A waveguide of width 4 with two bulges

x | 0 | 2 | 4 | 8 | 14 | 18 | 21 | 27 | 31 | 34 | 38 | 40
ceiling | 4 | 6 | 6 | 3 | 4 | 3 | 5 | 6 | 3 | 4 | 3 | 1
floor | 0 | −1 | 0 | −2 | −1 | 0 | −1 | −1 | −2 | −1 | −2 | −3

Two hard walls run straight between these heights, and level beyond them. Bound the eigenvalues λₙ of −∇² below the continuum.

Bounds are rounded outwards (lower ones down, upper ones up), and all levels with the potential V are rounded down. Gaps and percentages come from the printed numbers.

The continuum's edge is π²/16 = 0.6168503. A cross-section of width w costs at least V = π²/w², so the lowest level of −f″ + Vf is a lower bound. Trial states f(x) times the local transverse ground state instead see W = V + (π²(a² + ab + b²)/3 + (a − b)²/4)/w², where a and b are the floor's and ceiling's slopes. So every level of −f″ + Wf is an upper bound (Born–Huang).

x | w | a, b | Ww²
0 to 2 | 4 to 7 | −1/2, 1 | 5π²/4 + 9/16 = 12.90
2 to 4 | 7 to 6 | 1/2, 0 | 13π²/12 + 1/16 = 10.75
4 to 8 | 6 to 5 | −1/2, −3/4 | 67π²/48 + 1/64 = 13.79
8 to 14 | 5 | 1/6, 1/6 | 37π²/36 = 10.14
14 to 18 | 5 to 3 | 1/4, −1/4 | 49π²/48 + 1/16 = 10.14
18 to 21 | 3 to 6 | −1/3, 2/3 | 10π²/9 + 1/4 = 11.22
21 to 27 | 6 to 7 | 0, 1/6 | 109π²/108 + 1/144 = 9.968
27 to 31 | 7 to 5 | −1/4, −3/4 | 61π²/48 + 1/16 = 12.61
31 to 34 | 5 | 1/3, 1/3 | 10π²/9 = 10.97
34 to 38 | 5 | −1/4, −1/4 | 17π²/16 = 10.49
38 to 40 | 5 to 4 | −1/2, −1 | 19π²/12 + 1/16 = 15.69

At the energy edge − κ², the solution that decays on the left starts with f′/f = κ. By Sturm, a level lies lower exactly if f has a node or ends with f′/f < −κ. In unit steps, integrate with each step's least V at κ = 0.59, and with its largest W at κ = 0.54. The integration carries unrounded values.

to x | w there | least V | f′/f | largest W | f′/f
1 | 11/2 | 0.326 | 0.409 | 0.806 | 0.652
2 | 7 | 0.201 | 0.240 | 0.426 | 0.460
3 | 13/2 | 0.201 | 0.137 | 0.255 | 0.263
4 | 6 | 0.234 | 0.089 | 0.299 | 0.187
5 | 23/4 | 0.274 | 0.087 | 0.417 | 0.234
6 | 11/2 | 0.299 | 0.107 | 0.456 | 0.293
7 | 21/4 | 0.326 | 0.148 | 0.500 | 0.359
8 | 5 | 0.358 | 0.205 | 0.552 | 0.427
9 | 5 | 0.395 | 0.273 | 0.406 | 0.357
10 | 5 | 0.395 | 0.312 | 0.406 | 0.323
11 | 5 | 0.395 | 0.333 | 0.406 | 0.305
12 | 5 | 0.395 | 0.344 | 0.406 | 0.296
13 | 5 | 0.395 | 0.350 | 0.406 | 0.291
14 | 5 | 0.395 | 0.352 | 0.406 | 0.288
15 | 9/2 | 0.395 | 0.354 | 0.501 | 0.356
16 | 4 | 0.487 | 0.419 | 0.634 | 0.481
17 | 7/2 | 0.617 | 0.532 | 0.828 | 0.646
18 | 3 | 0.806 | 0.681 | 1.126 | 0.848
19 | 4 | 0.617 | 0.617 | 1.246 | 0.942
20 | 5 | 0.395 | 0.463 | 0.701 | 0.694
21 | 6 | 0.274 | 0.320 | 0.449 | 0.488
22 | 37/6 | 0.260 | 0.236 | 0.277 | 0.293
23 | 19/3 | 0.246 | 0.172 | 0.262 | 0.176
24 | 13/2 | 0.234 | 0.116 | 0.249 | 0.082
25 | 20/3 | 0.222 | 0.061 | 0.236 | −0.009
26 | 41/6 | 0.211 | 0.003 | 0.224 | −0.115
27 | 7 | 0.201 | −0.066 | 0.213 | −0.262
28 | 13/2 | 0.201 | −0.145 | 0.298 | −0.393
29 | 6 | 0.234 | −0.211 | 0.350 | −0.603
30 | 11/2 | 0.274 | −0.260 | 0.417 | −1.241
31 | 5 | 0.326 | −0.274 | 0.504 | node
32 | 5 | 0.395 | −0.208 | 0.439 | –
33 | 5 | 0.395 | −0.108 | 0.439 | –
34 | 5 | 0.395 | 0.014 | 0.439 | –
35 | 5 | 0.395 | 0.133 | 0.419 | –
36 | 5 | 0.395 | 0.225 | 0.419 | –
37 | 5 | 0.395 | 0.285 | 0.419 | –
38 | 5 | 0.395 | 0.319 | 0.419 | –
39 | 9/2 | 0.395 | 0.337 | 0.775 | –
40 | 4 | 0.487 | 0.411 | 0.981 | –

The first ends above −0.59 with no node, so no level is below 0.2687. The second has a node, so λ₁ ≤ 0.3253. These and finer steps give these levels, where with V only the first is a bound:

step | levels with V | with W
1 | 0.2707, 0.3271, 0.3981, 0.4517, 0.4748, 0.5601, 0.5877 | 0.3175, 0.4495, 0.4777, 0.5135, 0.5567
1/4 | 0.2790, 0.3430, 0.4108, 0.4618, 0.4855, 0.5821, 0.6025 | 0.3067, 0.4269, 0.4646, 0.4954, 0.5408
1/32 | 0.2816, 0.3481, 0.4143, 0.4651, 0.4890, 0.5886, 0.6067 | 0.3038, 0.4202, 0.4604, 0.4914, 0.5369

Cutting off a lead 1.5 widths down with a Robin wall of coefficient κ leaves a tail that costs at least its threshold minus κ². So λₙ is at least the smaller of that and the cut region's n-th level, which finite elements bound by Lehmann–Goerisch. The same functions, with tails that decay at the rate κ, give upper bounds. Binding is the edge minus the upper bound.

n | κ | lower | upper | binding/edge | gap/binding
1 | 0.5648 | 0.297706 | 0.297707 | 51.7% | 0.00031%
2 | 0.4671 | 0.398532 | 0.398542 | 35.4% | 0.0046%
3 | 0.4173 | 0.442643 | 0.442655 | 28.2% | 0.0069%
4 | 0.3709 | 0.479212 | 0.479217 | 22.3% | 0.0036%
5 | 0.3038 | 0.524517 | 0.524519 | 15.0% | 0.0022%

Neumann cuts at x = 0 and 40 leave level 6 at or above 0.6178, so exactly five levels lie below the edge. Of the binding energies of the first five, in steps of 1/32, V gives 105%, 123%, 116%, 110% and 138%, and W gives 98%, 90%, 90%, 91% and 87%. The stepped V also has two spurious levels.